Ground state of 16 particles with the Yukawa repulsion exp(−r)/r in a 2D harmonic trap

16 identical classical particles move in 2 dimensions, each with the energy U = ρ²/2 at distance ρ from the centre. Each of the 120 pairs adds v = exp(−r)/r, with r the straight-line distance. Enclose the lowest energy E₀ over all configurations.

Bounds, including the cost of any other n, are rounded outwards (lower ones down, upper ones up). Gaps come from the printed bounds.

The tangent in r² at r = 1.91 gives v ≥ 0.19033 − 0.030922r² (rounded outwards). As Σ_pairs r² ≤ 16 Σρ², each particle is left with U − 0.494752ρ² ≥ 0, and E₀ ≥ 22.8. A regular 16-gon at ρ = 1.61 has the distances 0.628, 1.232, 1.789, 2.277, 2.677, 2.975, 3.158, 3.22. Unrounded, they give v = 0.84935, 0.23667, 0.093429, 0.045063, 0.025677, 0.017161, 0.013459, 0.012408, with U = 1.29605, so E₀ ≤ 41.33.

The best of 600 numerical descents (5 mirror lines), with its particles grouped by ρ, and with distances and energies from the unrounded positions:
particles | ρ | azimuths φ (°) | nearest r | ΣU | Σv within
1 | 0 | – | 0.914 | 0 | 0
5 | 0.914 | 36 108 180 252 324 | 0.914 | 2.0905 | 2.0923
10 | 1.71 to 1.88 | 0 36 72 108 144 180 216 252 288 324 | 0.97 to 1.11 | 16.1668 | 3.8094
Pairs between rows add 2.1912 (1 with 2), 0.9326 (1 with 3), 6.7423 (2 with 3). The total, verified and rounded up, gives E₀ ≤ 34.026.

Let K(x, x′) = Σ_m K_m(ρ, ρ′) cos m(φ − φ′). If each K_m is a positive semidefinite form in a few functions of ρ, then Σ_ij K, with i = j included, is a sum of squares. Subtracting it and sharing the one-body terms among the pairs gives E₀ ≥ 120 min [v − 2K(x, x′) + W(x) + W(x′)] with W = [U − K(x, x)]/15. With functions adapted to the trial configuration above, a semidefinite program picks K at sampled positions, and the minimum is then bounded rigorously on small cells, and far out by the growth of U. Its dual, the relaxed optimum, is a pair distribution that no configuration need have. The table gives its (uncertified) particle count and mean ρ in zones cut midway between the rows above. Gaps are relative to 16a|v′(a)| = 12.4, with a = 0.965 the median nearest distance.
functions for m = 0, 1, … | relaxed optimum | lower bound | gap | seconds
3 2 1 1 | 0.04 at 0.16, 10.56 at 1.07, 5.4 at 1.82 | 29.47 | 37% | 4.4
4 2 2 2 1 1 | 1.55 at 0.31, 2.62 at 0.74, 11.83 at 1.65 | 31.69 | 19% | 4.8
5 4 3 3 2 2 1 1 1 | 0.31 at 0.13, 4.68 at 0.76, 11.01 at 1.73 | 33.698 | 2.6% | 7.3
7 5 5 4 4 4 3 3 2 2 1 1 1 | 0.94 at 0.14, 5.3 at 0.93, 9.76 at 1.81 | 33.989 | 0.30% | 9.5
9 7 7 6 6 5 5 5 4 4 3 3 3 2 2 2 1 1 1 | 0.95 at 0.02, 5.19 at 0.92, 9.86 at 1.8 | 34.011 | 0.12% | 18

A harmonic costs nothing on a thin ring where its own sum vanishes. On the trial's largest row, the unrounded angles give Σ_ij cos m(φ − φ′) = 0, 0, 0, 0, 0, 0, 0, 0, 0, 100, 0, 0, 0, 0 for m = 1 to 14. Most of the best kernel's gap of 0.015 is lost in passing from sampled positions to whole cells.

The number n of particles with ρ < 0.4375 is 1 in the trial and 0.95 in the best kernel's relaxed optimum. Once n is fixed, pairs with two, one or no particles there can have separate minima. For n = 1 a new kernel gives 15 × 0.285108 + 105 × 0.283189 ≥ 34.011. One more kernel is made for n = 0 and one for n = 2 to 16 together (38 s in all), and each n takes the best bound from any kernel, the earlier ones included:
n | E, at least
0 | 34.068
1 | 34.011
2 | 34.129
3 | 34.305
4 to 16 | 34.512
Every ground state thus has n = 1, and any other n costs at least 0.042 more. In all, 34.011 ≤ E₀ ≤ 34.026, a gap of 0.12% against the tangent's 91%.